Hydrogen in a spherical cavity with a Robin wall: local-energy bounds

In atomic units, H = −½∇² − 1/r acts in the 3D continuum region r < 0.5, with ∂ψ/∂r = −½ψ at r = 0.5. Bound E, the lowest level with ℓ = 0, from both sides. Levels are counted within that sector.

Bounds are rounded outwards (lower ones down, upper ones up). Gaps come from the printed numbers.

Put r = ½x and write the radial function as f(x). On 0 < x < 1,
  Hf = [−2x f″ − 4f′ − 2f]/x.
The boundary condition is f′(1) = −(1/4)f(1). If f > 0 inside, E lies between the extremes of the local energy e = Hf/f (Barta). For e to stay finite, f needs f′(0) = −½f(0) (the cusp).

Degree 2 allows:
  f = 6 − 3x + x²,
  f′ = −3 + 2x,
  f″ = 2,
  x·Hf = −6x − 2x²,
  e = (−6 − 2x)/(6 − 3x + x²).
Expand both polynomials in x^j(1 − x)^(2 − j):
j | numerator | denominator | ratio
0 | −6 | 6 | −1.00
1 | −14 | 9 | −1.56
2 | −8 | 4 | −2.00
The denominators are positive, so f has no other zero and e is a weighted mean of the ratios. Rows 2 and 0 prove −2.00 ≤ E ≤ −1.00.

Degree 7 does better:
  f = 47430 − 23715x + 10708x² − 2581x³ + 586x⁴ − 92x⁵ + 13x⁶ − x⁷,
  f′ = −23715 + 21416x − 7743x² + 2344x³ − 460x⁴ + 78x⁵ − 7x⁶,
  f″ = 21416 − 15486x + 7032x² − 1840x³ + 390x⁴ − 42x⁵,
  x·Hf = −81066x + 40528x² − 18278x³ + 4348x⁴ − 908x⁵ + 86x⁶ + 2x⁷,
  e = (−81066 + 40528x − 18278x² + 4348x³ − 908x⁴ + 86x⁵ + 2x⁶)/(47430 − 23715x + 10708x² − 2581x³ + 586x⁴ − 92x⁵ + 13x⁶ − x⁷).
Expand both polynomials in x^j(1 − x)^(7 − j):
j | numerator | denominator | ratio
0 | −81066 | 47430 | −1.7091714
1 | −526934 | 308295 | −1.7091876
2 | −1477496 | 864448 | −1.7091786
3 | −2316432 | 1355284 | −1.7091857
4 | −2193046 | 1283092 | −1.7091884
5 | −1253796 | 733565 | −1.7091819
6 | −400842 | 234523 | −1.7091799
7 | −55288 | 32348 | −1.7091629
Rows 4 and 7, rounded outwards, prove −1.7091885 ≤ E ≤ −1.7091628.

The next level in the sector is Δ ≈ 37.3 higher. Polynomials fitted to flatten e about a numerical solution's energy, checked exactly, give:
degree | lower | upper | gap/Δ | seconds
4 | −1.7126 | −1.7058 | 1.8e-4 | 0.006
6 | −1.709184 | −1.709171 | 3.5e-7 | 0.01

At E ≈ −1.709 the eigenfunction's series begins 1 − 0.5x + 0.226x² − 0.0544x³ + 0.0124x⁴ − 0.00196x⁵, and f/47430 begins 1 − 0.5x + 0.226x² − 0.0544x³ + 0.0124x⁴ − 0.00194x⁵. The printed f of degree 7 has ⟨r⟩ ≈ 0.3612, against 0.3612 for the eigenfunction (both uncertified). Its bounds are 6.9e-7 Δ apart, while its mean energy agrees with E to 1e-8 Δ.

Local-energy bounds on the same level with ∂ψ/∂r = −σψ at r = 0.5:
σ | lower | upper
0 | −3.056 | −3.055
2 | 1.561 | 1.562
20 | 11.557 | 11.558
∞ (ψ = 0) | 14.747 | 14.748
The level crosses zero between σ = 0 and 2.